Proving Temple's hypothesis for ¹A₁, ³E₁ and ¹E₁ in H₆⁴⁺ (pentagonal pyramid, R = 2 bohr)

Two electrons move in the continuum around fixed nuclei: H(1) is the apex of a pentagonal pyramid with every edge R, and H(2), H(3), H(4), H(5) and H(6) go round its base, where R = 2. In atomic units Ĥ = h₁ + h₂ + 1/r₁₂, with h = −∇²/2 − 1/r_H(1) − 1/r_H(2) − 1/r_H(3) − 1/r_H(4) − 1/r_H(5) − 1/r_H(6). Energies omit the nuclear repulsion, 10·1/2 + 5·1/3.236 ≈ 6.545. The point group is C5v, with H(1) at (0, 0, 0.88) and H(2) at (1.70, 0, −0.18) and the others placed by symmetry. In each of the sectors ¹A₁ (totally symmetric), ³E₁ (transforming like x) and ¹E₁, the levels are E₀ ≤ E₁ ≤ …, with each multiplet counted once. How much repulsion must a bound on E₁ keep for Temple's inequality to bound E₀?

Bounds are rounded outwards (lower ones and ρ down, upper ones up). Gaps and widths come from the printed numbers, and the gaps are rounded up.

For a normalized ψ of K symmetrized correlated Gaussians, λ = ⟨Ĥ⟩ is an upper bound and r = (Ĥ − λ)ψ is the residual. If λ < ρ ≤ E₁, then (Ĥ − E₀)(Ĥ − ρ) ≥ 0, which gives Temple's E₀ ≥ λ − ‖r‖²/(ρ − λ). Even with half its kinetic energy, h is certified to stay above −3.8. So with T the electrons' kinetic energy and any s > 0, Ĥ + c ≥ (T + s)/2 for c = 7.6 + s/2. Dividing the product by Ĥ + c discounts the residual's short wavelengths, and gives the weighted bound E₀ ≥ λ − μ(ρ + c)/(ρ − λ) for a certified μ ≥ 2⟨r|(T + s)⁻¹|r⟩. Both norms are rounded up far enough to cover the rounding of λ.

The states of h below −0.88 are counted by the eigenvalues above 1 of its Birman–Schwinger kernel. Expanding that in 1224 Sturmians, with a bound on the rest, shows that eigenvalue number 27 is at most 0.964, so there are only 26: 8×a₁ + 5×e₁ + 4×e₂. Gaussian orbitals |i⟩ approximate those, and 2×e₁ + 2×a₁ + e₂ more allow for correlation. Bounds on their residuals prove h ≥ Σ eᵢ|i⟩⟨i| − 0.88(1 − P), where P projects on all 34. These are the main ones used below, with their radius about the centre of charge, their mean inverse distance from each kind of centre (which shows where they sit) and their e:

orbital | √⟨r²⟩ | ⟨1/r_H(1)⟩ | ⟨1/r_H(2)⟩ | e
1a₁ | 1.44 | 0.93 | 0.58 | −3.1823
1e₁ | 1.89 | 0.55 | 0.60 | −2.5587
2a₁ | 1.85 | 0.96 | 0.50 | −2.2635
1e₂ | 2.23 | 0.46 | 0.58 | −1.9526
3a₁ | 2.4 | 0.55 | 0.46 | −1.8122
2e₁ | 2.6 | 0.48 | 0.41 | −1.5405
3e₁ | 3.5 | 0.36 | 0.35 | −1.3273
5a₁ | 3.5 | 0.47 | 0.32 | −1.2487

Without repulsion a configuration has its bare energy, the sum of its e. A state with an electron outside P is only known to lie above −3.1823 − 0.88 = −4.0623, a ceiling on every bound from these orbitals. Bazley's projection restores part of the repulsion: by Cauchy–Schwarz, 1/r₁₂ is at least the operator that is (Q r₁₂ Q)⁻¹ on a set Q of configurations and 0 elsewhere, so that replacement lowers every level. A bound is set either by an eigenvalue of the matrix inside Q or by something left outside. Q starts from the lowest two configurations. Each later step adds the lowest one outside if that holds the bound down, and otherwise the one that gains most at that step. The first few give a certificate: with their bare energies D on a diagonal and a rounded matrix M ≥ Q r₁₂ Q, completing squares in D + M⁻¹ − x leaves as many negative ones as there are eigenvalues below x. That is done with the exact M⁻¹ and shown rounded, without terms under 0.0005, and rounding M and x can leave it a little below the table's row for the same configurations. The conclusions use each table's last row, and not these short certificates. Each table also shows how far below λ the two bounds on E₀ fall with that ρ, rounded up.

¹A₁ has 10·11/2 (a₁⊗a₁) + 7·8/2 (e₁⊗e₁) + 5·6/2 (e₂⊗e₂) = 98 configurations. With K = 64 (44 s), λ = −5.746531, ‖r‖² = 0.0435, s = 1, c = 8.1 and μ = 4.65×10⁻⁵.

added to Q | its bare energy | ρ set by | ρ | ρ − λ | Temple gap | weighted gap
nothing |  | 1a₁ 2a₁ | −5.446 | 0.300531 | 0.145 | 0.000411
(1a₁)² | −3.1823 − 3.1823 = −6.3646 | 1a₁ 2a₁ | −5.446 | 0.300531 | 0.145 | 0.000411
1a₁ 2a₁ | −3.1823 − 2.2635 = −5.4458 | (1e₁)² | −5.118 | 0.628531 | 0.0693 | 0.000221
(1e₁)² | −2.5587 − 2.5587 = −5.1174 | 1a₁ 3a₁ | −4.995 | 0.751531 | 0.0579 | 0.000193
1a₁ 3a₁ | −3.1823 − 1.8122 = −4.9945 | Q's matrix | −4.917 | 0.829531 | 0.0525 | 0.000179
1a₁ 5a₁ | −3.1823 − 1.2487 = −4.4310 | Q's matrix | −4.906 | 0.840531 | 0.0518 | 0.000177
1e₁ 2e₁ | −2.5587 − 1.5405 = −4.0992 | Q's matrix | −4.898 | 0.848531 | 0.0513 | 0.000176
all 98 |  | Q's matrix | −4.860 | 0.886531 | 0.0491 | 0.000170

Dropping the repulsion already gives ρ > λ. For the first three, with x = −4.917:

rows of M | rows of M⁻¹, to four decimals | diagonal of D + M⁻¹ − x
1.857  −0.266  −0.481 | 0.5748  0.0596  0.1071 | −0.8728
−0.266  1.928  0.355 | 0.0596  0.5395  −0.0683 | 0.0107
−0.481  0.355  2.384 | 0.1071  −0.0683  0.4512 | 0.2508

The quadratic form is about −0.873(v₁ − 0.068v₂ − 0.123v₃)² + 0.264(v₃ − 0.231v₂)² + 0.0006v₂². Outside Q nothing is below 1a₁ 3a₁ at −4.9945, so E₁ ≥ −4.9945.

³E₁ has 10·7 (a₁⊗e₁) + 7·5 (e₁⊗e₂) + 5·4/2 (e₂⊗e₂) = 115 configurations. With K = 64 (46 s), λ = −5.313221, ‖r‖² = 0.0559, s = 1, c = 8.1 and μ = 9.98×10⁻⁵.

added to Q | its bare energy | ρ set by | ρ | ρ − λ | Temple gap | weighted gap
nothing |  | 1e₁ 2a₁ | −4.823 | 0.490221 | 0.115 | 0.000668
1a₁ 1e₁ | −3.1823 − 2.5587 = −5.7410 | 1e₁ 2a₁ | −4.823 | 0.490221 | 0.115 | 0.000668
1e₁ 2a₁ | −2.5587 − 2.2635 = −4.8222 | 1a₁ 2e₁ | −4.723 | 0.590221 | 0.0948 | 0.000572
1a₁ 2e₁ | −3.1823 − 1.5405 = −4.7228 | 1e₁ 1e₂ | −4.512 | 0.801221 | 0.0698 | 0.000447
1e₁ 1e₂ | −2.5587 − 1.9526 = −4.5113 | 1a₁ 3e₁ | −4.510 | 0.803221 | 0.0696 | 0.000447
1a₁ 3e₁ | −3.1823 − 1.3273 = −4.5096 | Q's matrix | −4.433 | 0.880221 | 0.0636 | 0.000416
2a₁ 3e₁ | −2.2635 − 1.3273 = −3.5908 | Q's matrix | −4.428 | 0.885221 | 0.0632 | 0.000414
all 115 |  | Q's matrix | −4.404 | 0.909221 | 0.0615 | 0.000406

Dropping the repulsion already gives ρ > λ. For the first three, with x = −4.434:

rows of M | rows of M⁻¹, to four decimals | diagonal of D + M⁻¹ − x
2.56  −0.25  0.06 | 0.3945  0.0377  −0.0075 | −0.9125
−0.25  2.60  −0.07 | 0.0377  0.3885  0.0089 | 0.0003
0.06  −0.07  2.79 | −0.0075  0.0089  0.3588 | 0.0700

The quadratic form is about −0.913(v₁ − 0.041v₂ + 0.008v₃)² + 0.0701(v₃ + 0.123v₂)² + 0.0008v₂². Outside Q nothing is below 1e₁ 1e₂ at −4.5113, so E₁ ≥ −4.5113.

¹E₁ has 10·7 (a₁⊗e₁) + 7·5 (e₁⊗e₂) + 5·6/2 (e₂⊗e₂) = 120 configurations. With K = 64 (44 s), λ = −5.127610, ‖r‖² = 0.0694, s = 1, c = 8.1 and μ = 0.000162.

added to Q | its bare energy | ρ set by | ρ | ρ − λ | Temple gap | weighted gap
nothing |  | 1e₁ 2a₁ | −4.823 | 0.304610 | 0.228 | 0.001743
1a₁ 1e₁ | −3.1823 − 2.5587 = −5.7410 | 1e₁ 2a₁ | −4.823 | 0.304610 | 0.228 | 0.001743
1e₁ 2a₁ | −2.5587 − 2.2635 = −4.8222 | 1a₁ 2e₁ | −4.723 | 0.404610 | 0.172 | 0.001353
1a₁ 2e₁ | −3.1823 − 1.5405 = −4.7228 | 1e₁ 1e₂ | −4.512 | 0.615610 | 0.113 | 0.000945
1e₁ 1e₂ | −2.5587 − 1.9526 = −4.5113 | 1a₁ 3e₁ | −4.510 | 0.617610 | 0.113 | 0.000942
1a₁ 3e₁ | −3.1823 − 1.3273 = −4.5096 | Q's matrix | −4.436 | 0.691610 | 0.101 | 0.000859
1e₁ 5a₁ | −2.5587 − 1.2487 = −3.8074 | Q's matrix | −4.432 | 0.695610 | 0.0998 | 0.000855
all 120 |  | Q's matrix | −4.416 | 0.711610 | 0.0976 | 0.000839

Dropping the repulsion already gives ρ > λ. For the first three, with x = −4.435:

rows of M | rows of M⁻¹, to four decimals | diagonal of D + M⁻¹ − x
1.870  −0.104  0.120 | 0.5372  0.0200  −0.0205 | −0.7688
−0.104  2.363  −0.423 | 0.0200  0.4360  0.0667 | 0.0488
0.120  −0.423  2.730 | −0.0205  0.0667  0.3775 | 0.0897

The quadratic form is about −0.769(v₁ − 0.026v₂ + 0.027v₃)² + 0.0903(v₃ + 0.733v₂)² + 0.0009v₂². Outside Q nothing is below 1e₁ 1e₂ at −4.5113, so E₁ ≥ −4.5113.

Below, E₀ is enclosed by λ and the smallest gap. Separate Ritz calculations bound E₁ from above. The width of E₀'s enclosure is given relative to the ionization energy (the ion's ground energy, from a separate trial function, less this level's upper bound: −3.182 + 5.746 = 2.564 for ¹A₁, −3.182 + 5.313 = 2.131 for ³E₁, −3.182 + 5.127 = 1.945 for ¹E₁).

sector | leading configurations of E₀ → E₁ (uncertified) | E₀ | width | E₁ | E₁ − E₀
¹A₁ | (1a₁)² (95%) → 1a₁ 2a₁ (86%) | [−5.746701, −5.746531] | 0.0066% | [−4.86, −4.828] | [0.886, 0.919]
³E₁ | 1a₁ 1e₁ (98%) → 1e₁ 2a₁ (95%) | [−5.313627, −5.313221] | 0.019% | [−4.404, −4.393] | [0.909, 0.921]
¹E₁ | 1a₁ 1e₁ (95%) → 1e₁ 2a₁ (58%) | [−5.128449, −5.127610] | 0.043% | [−4.416, −4.408] | [0.711, 0.721]

The second Ritz value of ψ's Gaussians, −4.781 in ¹A₁, −4.284 in ³E₁ and −4.254 in ¹E₁, is above E₁ and would be a false ρ. The lowest triplet is ³E₁, as the same methods give ³A₁ ≥ −4.9949, ³E₂ ≥ −4.7154 and ³A₂ ≥ −4.6946.